Casimir inequalities for a spin-(½, ½, ½, ½, ½, 1) Heisenberg strip with six sites, one triangle and two pendant spins per cell

Each cell n ∈ ℤ has spins aₙ, bₙ, cₙ, dₙ, fₙ and gₙ of lengths ½, ½, ½, ½, ½ and 1 (ħ = 1), and

H = Σₙ [3 (aₙ·bₙ + bₙ·cₙ + cₙ·fₙ + fₙ·aₙ₊₁) + 2 (aₙ·cₙ + dₙ·fₙ + fₙ·gₙ)].

Bound the ground-state energy per cell, e, in exact rationals by adding angular momenta.

Bounds and percentage ranges are rounded outwards (lower ends down, upper ends up), but a fraction's decimal after ≈ is rounded to the nearest. The gap and percentages come from the printed bounds.

Averaged over n, let x = ⟨aₙ·bₙ + bₙ·cₙ⟩/2, y = ⟨aₙ·cₙ⟩, z = ⟨cₙ·fₙ + fₙ·aₙ₊₁⟩/2, u = ⟨dₙ·fₙ⟩ and v = ⟨fₙ·gₙ⟩, so that e = 6x + 2y + 6z + 2u + 2v. A block here is two groups of spins, with one coupling inside each and one between them. The pairs in a group of total length A add up to [A(A + 1) − Σs(s + 1)]/2, and groups of lengths A ≥ B have a scalar product in [−B(A + 1), AB]. A block's lowest level, averaged over its images under the lattice's symmetries, is a linear inequality on the means, and a linear program combines these.

Single bonds give x ≥ −3/4, y ≥ −3/4, z ≥ −3/4, u ≥ −3/4 and v ≥ −1, so e ≥ −9/2 − 3/2 − 9/2 − 3/2 − 2 = −14.

Blocks of three spins:
- b₁·(a₁ + c₁) ≥ −½×(1 + 1), so x ≥ −1/2 (the last optimum had −3/4).
- (a₁ + b₁ + c₁)² ≥ 3/4 (spin ½ or more) puts its three pairs' sum at or above (3/4 − 3×3/4)/2, so 2x + y ≥ −3/4 (was −9/4).
- f₁·(c₁ + a₂) ≥ −½×(1 + 1), so z ≥ −1/2 (was −3/4).
- f₁·(d₁ + g₁) ≥ −½×(3/2 + 1), so u + v ≥ −5/4 (was −7/4).
Then e = 2x + 2(2x + y) + 6z + 2(u + v) ≥ −1 − 3/2 − 3 − 5/2 = −8. An optimal point is x = −1/2, y = 1/4, z = −1/2, u = −1/2, v = −3/4.

Blocks of four spins:
- f₁·(c₁ + d₁ + a₂) ≥ −½×(3/2 + 1), so 2z + u ≥ −5/4 (was −3/2).
- f₁·(c₁ + d₁ + g₁) ≥ −½×(2 + 1), so z + u + v ≥ −3/2 (was −7/4).
- f₁·(c₁ + g₁ + a₂) ≥ −½×(2 + 1), so 2z + v ≥ −3/2 (was −7/4).
Then e = 2x + 2(2x + y) + (4/3)(2z + u) + (2/3)(z + u + v) + (4/3)(2z + v) ≥ −1 − 3/2 − 5/3 − 1 − 2 = −43/6 ≈ −7.1667. An optimal point is x = −1/2, y = 1/4, z = −5/12, u = −5/12, v = −2/3.

Blocks of five spins:
- f₁·(c₁ + d₁ + g₁ + a₂) ≥ −½×(5/2 + 1), so 2z + u + v ≥ −7/4 (was −23/12).
Then e = 2x + 2(2x + y) + (2z + u) + (2z + u + v) + (2z + v) ≥ −1 − 3/2 − 5/4 − 7/4 − 3/2 = −7. An optimal point is x = −1/2, y = 1/4, z = −1/2, u = −1/4, v = −1/2. Such blocks of six gain nothing in x, y, z, u and v alone.

All two-group blocks of up to six among seven consecutive spins (ordered a₁, b₁, c₁, d₁, f₁, g₁, a₂, …), with 24 unknowns, stay at −7.

From above, take products of blocks in which two groups at full length are coupled to their least total spin. The projection theorem gives the moments, and a bond between blocks has their product. Periods of 1 and 2 cells were searched.
- Single spins, repeated every cell: point a₁, c₁, d₁, g₁ up and b₁, f₁ down. Then x = −1/4, y = 1/4, z = −1/4, u = −1/4 and v = −1/2, so e ≤ −4.
- Pairs, repeated every two cells: couple a₁ with b₁ to a singlet, so that ⟨a₁·b₁⟩ = −3/4; likewise b₂ with c₂; couple g₂ with f₂ to total spin ½, pointing up, so that ⟨f₂·g₂⟩ = −1, ⟨gᶻ₂⟩ = 2/3 and ⟨fᶻ₂⟩ = −1/6; point c₁, d₁, g₁, a₂, d₂ up and f₁ down. Then x = (−2×3/4 + 2×0)/4 = −3/8, y = 0, z = (−2×1/4 + 2×0)/4 = −1/8, u = (−1/4 − 1/12)/2 = −1/6 and v = (−1/2 − 1)/2 = −3/4, so e ≤ −29/6 ≈ −4.8333.
- Up to five spins, repeated every cell: couple a₁ with b₁ to a singlet, so that ⟨a₁·b₁⟩ = −3/4; couple c₁ + d₁ + g₁ (spin 2) with f₁ to total spin 3/2, pointing up, so that, for example, ⟨c₁·f₁⟩ = −3/8, ⟨f₁·g₁⟩ = −3/4, ⟨cᶻ₁⟩ = 9/20, ⟨gᶻ₁⟩ = 9/10 and ⟨fᶻ₁⟩ = −3/10. Then x = (−3/4 + 0)/2 = −3/8, y = 0, z = (−3/8 + 0)/2 = −3/16, u = −3/8 and v = −3/4, so e ≤ −45/8 = −5.625.

Numerically, locally translation-invariant density matrices on 10 spins certify e ≥ −6.383 (1 s for the best cluster tried), and a matrix-product state of bond dimension 32 certifies e ≤ −6.360 (1 s). The gap between the rational bounds −7 and −45/8 is 1.38, about 22% of |e| ≈ 6.360. By the numerical bounds, the rational lower bound's own error is 44 to 47% of that gap.

The matrix-product state has x = −0.462, y = 0.207, z = −0.341, u = −0.326 and v = −0.652 (uncertified). Its excess over −7 is the sum of each inequality's slack times its multiplier:

inequality | slack | multiplier | product
x ≥ −1/2 | 0.038 | 2 | 0.076
2x + y ≥ −3/4 | 0.033 | 2 | 0.066
2z + u ≥ −5/4 | 0.242 | 1 | 0.242
2z + u + v ≥ −7/4 | 0.090 | 1 | 0.090
2z + v ≥ −3/2 | 0.166 | 1 | 0.166

These products, from the rounded means, add up to 0.640.

With coupling J on the y, u and v bonds, e = 6x + Jy + 6z + Ju + Jv. Other blocks can then be used too:
- c₁·(a₁ + f₁) ≥ −½×(1 + 1), so y + z ≥ −1.

J | optimal x, y, z, u, v | e ≥
0 to 3 | −1/2, 1/4, −1/2, −1/4, −1/2 | −6 − (1/2)J
3 to 12 | 0, −3/4, −1/4, −1/4, −1 | −3/2 − 2J